An infinite chain with unequal bonds of InAs, with a cell of 10.9 bohr and model ions

The chain runs along x with period a = 10.9 bohr, and each cell holds In at (0, 0, 0) and As at (0.4, 0, 0), given as (x/a, y, z) with y and z in bohr. The atoms are clamped model ions, with Z = 3, r_c = 1.1 for In, and Z = 5, r_c = 0.9 for As. They repel as point charges, and attract an electron by −Z[erf(2r/r_c + 2) + erf(2r/r_c − 2)]/2r. Electrons, N = 8 per cell, move in all of three-dimensional space with kinetic energy p²/2 and repulsion 1/r (atomic units). Bound the ground-state energy per cell, e, in the limit of long periodic supercells. Then do the same for a second geometry (zigzag chain), with N = 8. That chain runs along x with period a = 8.3 bohr, and each cell holds In at (0, 1.25, 0) and As at (1/2, −1.25, 0), given as (x/a, y, z) with y and z in bohr.

Bounds are rounded outwards (lower ones down, upper ones up). Gaps, percentages and bounds on energy differences come from the printed numbers.

From below. Replace the repulsion by erf(r/s)/r with s = 1.9, which is smaller and has a positive Fourier transform. Its energy then lies above its tangent at any reference charge (Onsager). Neutralize each ion by Gaussian clouds ∝ exp(−r²/w²), with the charges In 1.6 (w = 2.2) + 1.4 (w = 3.3); As 5 (w = 1.7). The electrons become independent, and a cloud of charge q adds q erf(r/√(w² + s²))/r to its ion's potential, which makes it short-ranged:

r | 0.6 | 1 | 2 | 4 | 5
In | 0.53 | −0.19 | −0.57 | −0.069 | −0.023
As | 0.73 | −1.0 | −0.67 | −0.033 | −0.0055

The constants per cell are −N/(s√π) = −2.376 for the electrons' self-energy, −5.793 for the clouds', and 0.384 from the leftover repulsions Σqq′ erfc(d/√(w² + w′² + s²))/d between sites at distance d. They come from these pairs, at unrounded d:

pair | d | number per cell | energy
In–As | 4.360 | 1 | 0.347
In–As | 6.540 | 1 | 0.036
others | – | – | 0.0006

Neumann walls can only lower the levels, so cut space at a centred tube of cross-section 12 × 12. Outside it the potential exceeds −0.0078, so nothing there lies below the Fermi level, −0.122. Each screened ion's potential is negative from the walls on, so adding its mirror images lowers the potential inside and makes it periodic. Those bands are certified with 4241 cosine and plane waves, where a Schur complement for the others costs 0.0018, and on 13 k-points, where concavity in k costs 0.0020. With both allowances they sum to at least −2.051, and the occupied ones, with all but the farthest waves' part of that complement, are:

band | parity | near k = 0 | sampled range | electrons | energy
1 | even in y, even in z | −0.520 | −0.520 to −0.519 | 2 | −1.039
2 | even in y, even in z | −0.235 | −0.264 to −0.235 | 2 | −0.501
3 | even in y, even in z | −0.141 | −0.141 to −0.056 | 0.61 | −0.084
4 | odd in y, even in z | −0.128 | −0.128 to −0.122 | 1.7 | −0.213
5 | even in y, odd in z | −0.128 | −0.128 to −0.122 | 1.69 | −0.212
The energies total −2.049. Concavity, the farthest waves and rounding take off another 0.002.

From above. Take Bloch orbitals that vanish on the walls (3650 waves, periodic parts frozen around each of 5 k-points). Confining the electric field to the tube can only raise its energy (Thomson), which bounds the electrostatics by an Ewald sum over mirror images, whose cores only repel. The freezing damps exchange at separation r by no more than a factor 1 − (r/30)², and what lies beyond is negative and dropped.

trial state | kinetic | ions and Hartree ≤ | exchange ≤ | e ≤ | time
unpolarized | 2.662 | −8.758 | −1.807 | −7.90 | 5 s

The lower bound depends on the clouds as follows, each with its own s. The sums list the three constants in the order above, and gaps are relative to the trial state's exchange energy.

clouds | s | constants + bands | e ≥ | gap to −7.90, over 1.807 | time
points (w = 0) | 2.7 | −1.672 − 7.105 + 0.078 − 2.077 | −10.78 | 159% | 24 s
In 3 (w = 2.6); As 5 (w = 1.7) | 1.9 | −2.376 − 5.830 + 0.337 − 1.970 | −9.84 | 107% | 14 s
In 1.6 (w = 2.2) + 1.4 (w = 3.3); As 5 (w = 1.7) | 1.9 | −2.376 − 5.793 + 0.384 − 2.051 | −9.84 | 107% | 13 s

At fixed clouds, s trades two losses, measured here in the best trial state: the dropped repulsion erfc(r/s)/r, mirror images included, and the energy of the density's fluctuations about its mean.

s | dropped repulsion | fluctuations | constants + bands | e ≥
0.85 | 0.164 | 3.64 | −5.310 − 6.835 + 0.250 − 0.472 | −12.37
1.3 | 0.382 | 1.95 | −3.472 − 6.423 + 0.293 − 0.886 | −10.49
1.9 | 0.792 | 1.04 | −2.376 − 5.793 + 0.384 − 2.051 | −9.84
2.4 | 1.20 | 0.691 | −1.881 − 5.276 + 0.487 − 3.401 | −10.08
2.8 | 1.55 | 0.522 | −1.612 − 4.891 + 0.588 − 4.541 | −10.46

The walls can also be moved in. The spreads are the electrons' uncertified rms y and z.

tube | potential outside ≥ | e ≥ (Neumann) | spread | e ≤ (Dirichlet) | spread
7 × 7 | −0.20 | −10.25 | some at the floor | −7.41 | 1.19, 1.26
10 × 10 | −0.029 | −9.88 | 1.56, 1.56 | −7.85 | 1.45, 1.45
12 × 12 | −0.0078 | −9.84 | 1.53, 1.53 | −7.90 | 1.51, 1.51

So −9.84 ≤ e ≤ −7.90, a gap of 0.243 per electron. Per cell it is 107% of the trial exchange energy and 25% of the upper bound's size. Narrowing the tube to 7 × 7 costs 0.41 below and 0.49 above, and there the proved floor outside, which is not sharp, limits the Fermi level. At s = 1.9 the two losses make up 40.8% and 53.6% of the gap, and the band sum's allowances 0.2%, which leaves 5.4% for the rest.

The second chain. With s = 1.9 and the clouds In 1.6 (w = 2.4) + 1.4 (w = 2.9); As 5 (w = 1.7), the pair terms include 0.386 from 2 In–As at 4.845 and 0.006 from 1 In–In at 8.300. In a tube of 15 × 12, the floor outside is −0.0056 and the bands fill to −0.108:

band | parity | near k = 0 | sampled range | electrons | energy
1 | even in z | −0.517 | −0.517 to −0.505 | 2 | −1.023
2 | even in z | −0.213 | −0.292 to −0.213 | 2 | −0.512
3 | even in z | −0.177 | −0.177 to −0.143 | 2 | −0.322
4 | odd in z | −0.132 | −0.132 to −0.108 | 2 | −0.242
The energies total −2.099. Concavity, the farthest waves and rounding take off another 0.003.

trial state | kinetic | ions and Hartree ≤ | exchange ≤ | e ≤ | time
unpolarized | 2.675 | −8.779 | −1.900 | −8.00 | 3 s

clouds | s | constants + bands | e ≥ | gap to −8.00, over 1.900 | time
points (w = 0) | 2.6 | −1.736 − 7.378 + 0.052 − 1.757 | −10.82 | 148% | 8 s
In 3 (w = 2.6); As 5 (w = 1.7) | 1.9 | −2.376 − 5.830 + 0.376 − 2.075 | −9.91 | 101% | 8 s
In 1.6 (w = 2.4) + 1.4 (w = 2.9); As 5 (w = 1.7) | 1.9 | −2.376 − 5.818 + 0.392 − 2.102 | −9.91 | 101% | 8 s

s | dropped repulsion | fluctuations | constants + bands | e ≥
0.85 | 0.171 | 3.56 | −5.310 − 6.863 + 0.225 − 0.446 | −12.40
1.3 | 0.399 | 1.87 | −3.472 − 6.450 + 0.279 − 0.859 | −10.51
1.9 | 0.833 | 0.972 | −2.376 − 5.818 + 0.392 − 2.102 | −9.91
2.4 | 1.27 | 0.628 | −1.881 − 5.298 + 0.526 − 3.492 | −10.15
2.8 | 1.66 | 0.464 | −1.612 − 4.912 + 0.659 − 4.669 | −10.54

tube | potential outside ≥ | e ≥ (Neumann) | spread | e ≤ (Dirichlet) | spread
10 × 7 | −0.19 | −10.17 | some at the floor | −7.65 | 1.81, 1.24
13 × 10 | −0.024 | −9.93 | 1.80, 1.55 | −7.97 | 1.83, 1.48
15 × 12 | −0.0056 | −9.91 | 1.77, 1.54 | −8.00 | 1.86, 1.54

So −9.91 ≤ e ≤ −8.00, a gap of 0.239 per electron. Per formula unit, the second energy minus the first lies between −2.01 and 1.84, though the upper bounds alone differ by −0.10.